A lower bound from overlapping impurity models for a 15-site piece of the square lattice in the Hubbard model

The sites, with one orbital each, lie on a square grid:

 1   2   3       4   5
     6   7   8   9  10
        11      12
        13  14  15

The 17 nearest-neighbour bonds are 1–2–3, 4–5, 6–7–8–9–10, 13–14–15, 2–6, 3–7, 4–9, 5–10, 7–11, 9–12, 11–13 and 12–15. The Hamiltonian is H = −t Σ hᵢⱼ + Σ εᵢnᵢ + U Σ nᵢ↑nᵢ↓, where hᵢⱼ = Σσ (c†ᵢσ cⱼσ + h.c.) hops along a bond. Here t = 1 and U = 4, so energies are in units of t. The site energy εᵢ is −1 on sites 4 and 10, and 0 elsewhere.

We bound E₀, the lowest energy of this finite lattice model with 14 electrons, by writing H as small impurity models plus free electrons.

Bounds are rounded outwards (lower ones down, upper ones up). Gaps and their percentages come from the printed numbers.

The one-electron levels are −2.788, −2.371, −1.745, −1.269, −1.152, −1, −0.321, 0 (twice), 0.310, 0.904, 1.266, 1.655, 2.039 and 2.472, so 14 free electrons close a shell below a gap of 0.321. The best determinant found, which breaks spin symmetry with |n↑ − n↓| up to 0.85, gives −10.443 and a matrix-product state of bond dimension 320 gives E₀ ≤ −11.897. The difference, 1.454, serves as the correlation energy.

Let P be the spin-summed density matrix of free electrons at a temperature τ. For τ = 1, the best of seven tried for single sites, the chemical potential is −0.34 and the occupations, each rounded from its full value, are 1.84, 1.77, 1.61, 1.43, 1.39, 1.32, 0.99, 0.83 (×2), 0.69, 0.45, 0.33, 0.24, 0.17 and 0.11. In P, site i is tied to just one other orbital, its bath fᵢ ∝ Σ Pᵢⱼcⱼ over j ≠ i. Since 4n↑n↓ = 2(n − 1)² + 2(n − 1), we take from H, for each site, the two-orbital piece 2(nᵢ − 1)² − vΣσ(c†ᵢσfᵢσ + h.c.) + a(nᵢ − 1) + b(Σσ f†ᵢσfᵢσ − 1), with fᵢ normalized. What remains has no interaction, and the lowest energies of all the parts add up to a lower bound, although the fᵢ overlap. A piece's lowest energy is taken over all electron numbers. Below, fᵢ is row i of 100P, rounded and without its smallest entries, for the first of the equivalent sites; v, a and b are tuned; and the slack is the piece's mean in the symmetry-averaged trial state less its bound.

sites | fᵢ ∝ | v | a | b | energy ≥ | slack
1 | 40c₂ − 4c₇ + 2c₃ + 2c₆ | 0.36 | 0.76 | 0.16 | −0.2483 | 0.110
2 | 40c₁ + 36c₃ + 36c₆ − 4c₈ − 4c₁₁ + 3c₇ | 0.9 | 0.54 | 0.06 | −1.0787 | 0.194
3, 6 | 36c₂ + 34c₇ + 4c₆ + 2c₁ + 2c₈ − 2c₉ + 2c₁₁ − 2c₁₃ | 0.38 | 0.74 | 0.02 | −0.2813 | 0.209
4, 10 | 38c₅ + 33c₉ − 5c₁₀ − 2c₇ − 2c₁₅ | 0.42 | −0.12 | 0.23 | −0.3124 | 0.120
5 | 38c₄ + 38c₁₀ − 5c₈ − 5c₁₂ | 0.61 | 0.7 | 0.04 | −0.6094 | 0.145
7 | 36c₈ + 36c₁₁ + 34c₃ + 34c₆ − 4c₁ + 3c₂ − 2c₄ + 2c₉ − 2c₁₀ − 2c₁₂ + 2c₁₃ − 2c₁₄ | 0.91 | 0.58 | 0.07 | −1.0988 | 0.253
8 | 36c₇ + 36c₉ − 5c₅ − 4c₂ + 2c₃ + 2c₆ + 2c₁₁ + 2c₁₂ − 2c₁₃ − 2c₁₅ | 0.52 | 0.72 | 0.09 | −0.4687 | 0.208
9 | 36c₈ + 36c₁₂ + 33c₄ + 33c₁₀ − 2c₃ − 2c₆ + 2c₇ − 2c₁₁ − 2c₁₄ + 2c₁₅ | 0.85 | 0.8 | 0.34 | −0.9900 | 0.220
11 | 40c₁₃ + 36c₇ − 4c₂ + 2c₃ + 2c₆ + 2c₈ − 2c₉ + 2c₁₄ − 2c₁₅ | 0.56 | 0.72 | 0.09 | −0.5289 | 0.193
12 | 40c₁₅ + 36c₉ − 5c₅ − 2c₇ + 2c₈ − 2c₁₃ + 2c₁₄ | 0.55 | 0.72 | 0.17 | −0.5071 | 0.173
13 | 40c₁₁ + 40c₁₄ − 2c₃ − 2c₆ + 2c₇ − 2c₈ − 2c₁₂ + 2c₁₅ | 0.72 | 0.68 | 0.09 | −0.7809 | 0.163
14 | 40c₁₃ + 40c₁₅ − 2c₇ − 2c₉ + 2c₁₁ + 2c₁₂ | 0.57 | 0.71 | 0.14 | −0.5391 | 0.179
15 | 40c₁₂ + 40c₁₄ − 2c₄ − 2c₈ + 2c₉ − 2c₁₀ − 2c₁₁ + 2c₁₃ | 0.71 | 0.65 | 0.11 | −0.7598 | 0.163

The 15 pieces add up to at least −8.7971. H's one-body matrix less theirs has eigenvalues e = −1.897, −1.294, −1.007, −0.849, −0.814, −0.805, −0.804, −0.801 (twice), −0.799 (twice), −0.766, −0.694, −0.550 and 0.001, and the remainder is Σ e(n − 1) over those orbitals, plus Σεᵢ + (U/2)(14 − 15) = −4. With 14 electrons Σ e(n − 1) is at least −2.262, so E₀ ≥ −4 − 2.262 − 8.7971 = −15.0591. The 15 pieces' slacks add up to 2.659, which is 84% of the 3.1621 between this and the upper bound. The pieces take so much hopping that the gap at the Fermi level shrinks from 0.321 to almost nothing in the remainder.

With P unrounded, τ sets how far the baths reach. A piece can also be a bond with its baths (orthogonalized to it and each other), any one-body terms and tuned shares of U. Each bound is found and verified in about 0.3 s for sites and 1.2 s for bonds, and gaps are shares of the correlation energy.

τ | neighbours' share of Σ Pᵢⱼ², i ≠ j | E₀ ≥ from 15 sites | gap | E₀ ≥ from 17 bonds | gap
0.1 | 82% | −16.115 | 290% | −14.430 | 174%
0.2 | 86% | −15.743 | 265% | −14.237 | 161%
0.3 | 89% | −15.465 | 245% | −14.043 | 148%
0.5 | 95% | −15.152 | 224% | −13.671 | 122%
0.7 | 97% | −15.051 | 217% | −13.431 | 106%
1 | 99% | −15.042 | 216% | −13.289 | 96%
2 | 99.8% | −15.201 | 227% | −13.398 | 103%

Without baths, the bounds and gaps are −20.155 (568%) for sites, −17.665 (397%) for bonds, −15.461 (245%) for triples and −13.892 (137%) for connected sets of four. At best, −13.289 ≤ E₀ ≤ −11.897. At other U, the best of those temperatures give:

U | best determinant | E₀ ≤ | τ | E₀ ≥ from sites | gap | τ | E₀ ≥ from bonds | gap
0.5 | −19.474 | −19.530 | 0.1 | −19.774 | 436% | 0.1 | −19.638 | 193%
1 | −17.674 | −17.899 | 0.1 | −18.601 | 312% | 0.1 | −18.203 | 135%
2 | −14.402 | −15.150 | 0.3 | −16.948 | 240% | 0.7 | −16.094 | 126%
8 | −7.249 | −8.806 | 2 | −12.649 | 247% | 2 | −10.663 | 119%